Quantum Max Cut on a graph with 9 vertices and 17 edges

On 9 qubits, hᵢⱼ = (1 − SWAPᵢⱼ)/2 projects on a singlet. Bound the top eigenvalue λ of Σ hᵢⱼ over the 17 edges 1–2, 1–3, 1–8, 2–3, 2–4, 3–4, 3–8, 4–5, 4–6, 4–9, 5–6, 5–9, 6–7, 6–8, 7–8, 7–9, 8–9.

Bounds are rounded outwards (lower ones down, upper ones up). Percentages come from the printed bounds, and the share of λ that the matching achieves is rounded down.

Any state's score bounds λ from below. A maximum cut, {1,3,6,9} | {2,4,5,7,8}, misses 1–3, 2–4, 4–5, 7–8, and scores 13/2 as a product state. Singlets on the matching 1–8, 2–4, 5–9, 6–7 leave 1/4 on the other edges, and score 4 + 13/4 = 7.25.

From above, a star of d edges has Σh ≤ (d+1)/2, so the positive parts of 2⟨h⟩ − 1 form a fractional matching. Its dual, yᵢ + yⱼ ≥ 1 with y = 1/2 on every vertex, gives λ ≤ (17 + 4.5)/2 = 10.75.

Squares of Hermitian operators are nonnegative, and expand by h² = h and {hᵢⱼ, hᵢₖ} = (hᵢⱼ + hᵢₖ − hⱼₖ)/2. Images are under the 4 symmetries generated by (6 9) and (1 2)(4 8)(5 7).
  (4 − 3h₁₂ − h₁₃ − 2h₁₈)² = 16 − 10.5h₁₂ − 4.5h₁₃ − 8h₁₈ − 1.5h₂₃ − 3h₂₈ − h₃₈, weight 14, 2 images
  (5 − (h₁₃ + h₂₃) − 3(h₃₄ + h₃₈))² = 25 − 5.5(h₁₃ + h₂₃) − 13.5(h₃₄ + h₃₈) − 0.5h₁₂ − 1.5(h₁₄ + h₁₈ + h₂₄ + h₂₈) − 4.5h₄₈, weight 8
  (7 − 3(h₄₆ + h₅₆ + h₆₇ + h₆₈))² = 49 − 19.5(h₄₆ + h₅₆ + h₆₇ + h₆₈) − 4.5(h₄₅ + h₄₇ + h₄₈ + h₅₇ + h₅₈ + h₇₈), weight 10, 2 images
  (3 − 2(h₁₃ + h₁₈ + h₃₈))² = 9 − 6(h₁₃ + h₁₈ + h₃₈), weight 30, 2 images
  (3 − 2(h₄₅ + h₄₆ + h₅₆))² = 9 − 6(h₄₅ + h₄₆ + h₅₆), weight 18, 4 images
The weighted sum is ≥ 0, with constant 2×14×16 + 8×25 + 2×10×49 + 2×30×9 + 4×18×9 = 2816. Dropping non-edges, each coefficient of −h should reach 303:
  1–2: 2×14×10.5 + 8×0.5 = 298, short by 5
  1–3, 2–3: 14×4.5 + 14×1.5 + 8×5.5 + 30×6 = 308
  1–8, 2–4: 14×8 + 8×1.5 + 30×6 = 304
  3–4, 3–8: 14×1 + 8×13.5 + 30×6 = 302, short by 1 each
  4–5, 7–8: 2×10×4.5 + 2×18×6 = 306
  4–6, 4–9, 6–8, 8–9: 10×19.5 + 18×6 = 303
  5–6, 5–9, 6–7, 7–9: 10×19.5 + 18×6 = 303
Since h ≤ 1, λ ≤ (2816 + 7)/303 < 9.3169.

Diagonalization certifies 8.61886 ≤ λ ≤ 8.61887. Measured from the lower end, the stars are 25% off and these squares 8.1%. At level k of a hierarchy, a semidefinite program finds the best sum of squares of degree-k polynomials in Paulis or swaps:
  Pauli level 1 (17 moments): λ ≤ 11.5253, 34% off
  swap level 1 (152 moments): λ ≤ 8.7821, 1.9% off
  Pauli level 2 (152 moments, 0.1 s): λ ≤ 8.6860, 0.78% off
  swap level 1 plus products of two edges (460 moments, 0.6 s): λ ≤ 8.61887, <0.001% off

Uncertified ⟨h⟩ at swap level 1 (in brackets, the top eigenstate), for one edge of each symmetry class: 0.85 (0.92) on 1–2, 0.31 (0.29) on 1–3, 0.46 (0.37) on 1–8, 0.66 (0.71) on 3–4, 0.24 (0.11) on 4–5, 0.52 (0.55) on 4–6, 0.63 (0.63) on 5–6. The relaxation puts 12.157 on the 36 pairs within {1…9}, where a total spin ≥ 1/2 allows (9 − 1)(9 + 3)/8 = 12. That constraint alone gives 8.7460, closing 22% of the gap. Summed before rounding, the relaxation puts 5.065 on 4–5, 4–6, 4–9, 5–6, 5–9, 6–7, 6–8, 7–8, 7–9, 8–9, whose top eigenvalue is ≈ 5.000. That constraint alone gives 8.7341, closing 29% of the gap.

Total spin 9/2 scores 0. For each lower total spin S, the top eigenvalue, and its bound from swap level 1 with ⟨hS²⟩ = S(S+1)⟨h⟩ imposed:
  S = 7/2, irrep [8,1], dimension 9 − 1 = 8: x/2 ≈ 3.519, where x⁴ − 18x³ + 113x² − 283x + 216 = 0; bound 3.520
  S = 5/2, irrep [7,2], dimension 36 − 9 = 27: 6.174; bound 6.245
  S = 3/2, irrep [6,3], dimension 84 − 36 = 48: 7.594; bound 7.858
  S = 1/2, irrep [5,4], dimension 126 − 84 = 42: 8.619; bound 8.733
Only S = 1/2 has a bound reaching λ.

By the printed squares alone, the matching achieves 7.25/9.3169 ≥ 77.8% of λ.